Bose–Hubbard model on the chain at filling 1/2

Each site of the infinite chain holds any number of bosons, n = b†b. A site has 2 neighbours.
H = −Σ_⟨ij⟩ K_ij + Σ u_i, with K_ij = b_i†b_j + h.c. and u = 10n(n − 1).
Bound e, the lowest energy per site at mean density ⟨n⟩ = 1/2.

Bounds and percentage ranges are rounded outwards (lower ends down, upper ends up). Gaps and other percentages come from the printed numbers.

Anderson's bound writes H as a sum of overlapping cluster Hamiltonians h, each at least its lowest level. Single bonds need no chemical potential here. Each h conserves N = Σ n, so small N can be diagonalized (levels at or near the minimum are rounded down, to certified floors). For the tail of large N, h is bounded by a sum of one-site floors, since ±K_ij ≤ n_i + n_j.
A bond has h = −K₁₂ + ½(u₁ + u₂). On |1, 1⟩, |2, 0⟩ (symmetrized) it is [0, −2; −2, 10]. For N = 0…2 the lowest levels are 0, −1.0001, −0.385. For whole n the floor is 5n² − 6n ≥ 9n − 10 on each end, so h ≥ 9N − 20, which is at least 7 from N = 3 on. So e ≥ −1.0001 ≥ −1.001.

For the star of bonds around a site, let h be 0.51u + 0.18n at the centre, plus the mean of 0.49u + 0.18n − K over its 2 neighbours. For N = 0…3 the lowest levels are 0, −0.5736, −0.5727, 0.062. For whole n the floor is 5.1n² − 5.92n ≥ 5n − 5.82 on the centre and 2.45n² − 2.86n ≥ 5n − 5.92 on each of 2 tips, so h ≥ 5N − 17.66, which is at least 2.34 from N = 4 on. The stars add up to H with u replaced by u + 0.36n, so e ≥ −0.18 − 0.5736 ≥ −0.754.

Trial states bound e from above. The best Gutzwiller product of one-site states that was found has probabilities P(0), P(1), … ≈ 0.503, 0.495, 0.002, <0.001, … with |⟨b⟩| = 0.55. From its unrounded amplitudes, on-site energy 0.0529 and hopping −0.6048 give e ≤ −0.551. Products of clusters of 2 sites, holding 1/2 of the bonds, give −0.605. Matrix-product states of bond dimension 2, 4, 8 and 12 give −0.669, −0.680, −0.682 and −0.682.

In the table, a cluster's bonds first have equal weights within a class, each with its share of its ends. Then each u, n and bond gets its own weight. The chemical potential is optimized for every entry. Sectors up to the listed N are certified one by one, on symmetric states, which hold the lowest level by Perron–Frobenius. Gaps from the reweighted bounds to −0.682 are relative to T = 0.726, the size of the hopping energy in the matrix-product state.
clusters | sites | N ≤ | states in the largest sector | e ≥ (equal) | e ≥ (reweighted) | gap | seconds
bonds | 2 | 24 | 13 | −1.001 | −1.001 | 44% | 0.04
stars | 3 | 5 | 12 | −0.754 | −0.754 | 9.9% | 0.04
4 consecutive sites | 4 | 6 | 44 | −0.780 | −0.752 | 9.6% | 0.07
5 consecutive sites | 5 | 8 | 255 | −0.727 | −0.714 | 4.4% | 0.2
6 consecutive sites | 6 | 9 | 1001 | −0.739 | −0.714 | 4.4% | 0.5
7 consecutive sites | 7 | 10 | 4032 | −0.715 | −0.701 | 2.6% | 1
8 consecutive sites | 8 | 11 | 15912 | −0.722 | −0.700 | 2.5% | 4
9 consecutive sites | 9 | 13 | 101850 | −0.709 | −0.694 | 1.7% | 41

Once averaged over the lattice's symmetries, a state has the same ⟨n⟩, ⟨u⟩ and ⟨K⟩ throughout each class, and reweighting exploits that. The optimum of the equally weighted 9 consecutive sites has these uncertified averages:
part | averages | its best share of the class's u or K
α: 2 sites of degree 1 | ⟨n⟩ = 0.51, ⟨u⟩ = 0.029 | 0.04
β: 2 sites of degree 2 | ⟨n⟩ = 0.50, ⟨u⟩ = 0.042 | 0.14
γ: 2 sites of degree 2 | ⟨n⟩ = 0.50, ⟨u⟩ = 0.042 | 0.26
δ: 2 sites of degree 2 | ⟨n⟩ = 0.50, ⟨u⟩ = 0.042 | 0.36
ε: 1 site of degree 2 | ⟨n⟩ = 0.50, ⟨u⟩ = 0.042 | 0.20
2 bonds α–β | ⟨K⟩ = 0.87 | 0.08
2 bonds β–γ | ⟨K⟩ = 0.66 | 0.20
2 bonds γ–δ | ⟨K⟩ = 0.75 | 0.32
2 bonds δ–ε | ⟨K⟩ = 0.71 | 0.40
After reweighting, ⟨u⟩ = 0.043 on sites and ⟨K⟩ = 0.74 on bonds. Leaving the weights of n, of u or of the bonds unoptimized gives −0.696, −0.699 or −0.708. With all weights free, also making equivalent sites agree on every P(n) up to n = 4 adds nothing visible. At the reweighted optimum (−0.694) the 9-site cluster has N = 4 and 5 with weights 0.50 and 0.50, and P(n) ≈ 0.502, 0.496, 0.002, <0.001, … on a site of degree 2, against 0.502, 0.496, 0.002, <0.001, … in the matrix-product state. Thus −0.694 ≤ e ≤ −0.682, and the Gutzwiller bound is too high by 18% to 20% of T.

With the hopping scaled by s, using reweighted 7 consecutive sites:
s | e ≥ | Gutzwiller e ≤ | its largest |⟨b⟩|
1/4 | −0.167 | −0.128 | 0.51
1/2 | −0.339 | −0.262 | 0.53
3/4 | −0.517 | −0.403 | 0.54
5/4 | −0.889 | −0.706 | 0.56
3/2 | −1.081 | −0.867 | 0.57
2 | −1.478 | −1.208 | 0.59
As e is concave in s, the true hopping energy at s = 1 is at least (−1.478 + 0.682)/1 = −0.796 and at most (−0.682 + 0.167)/0.75 < −0.686.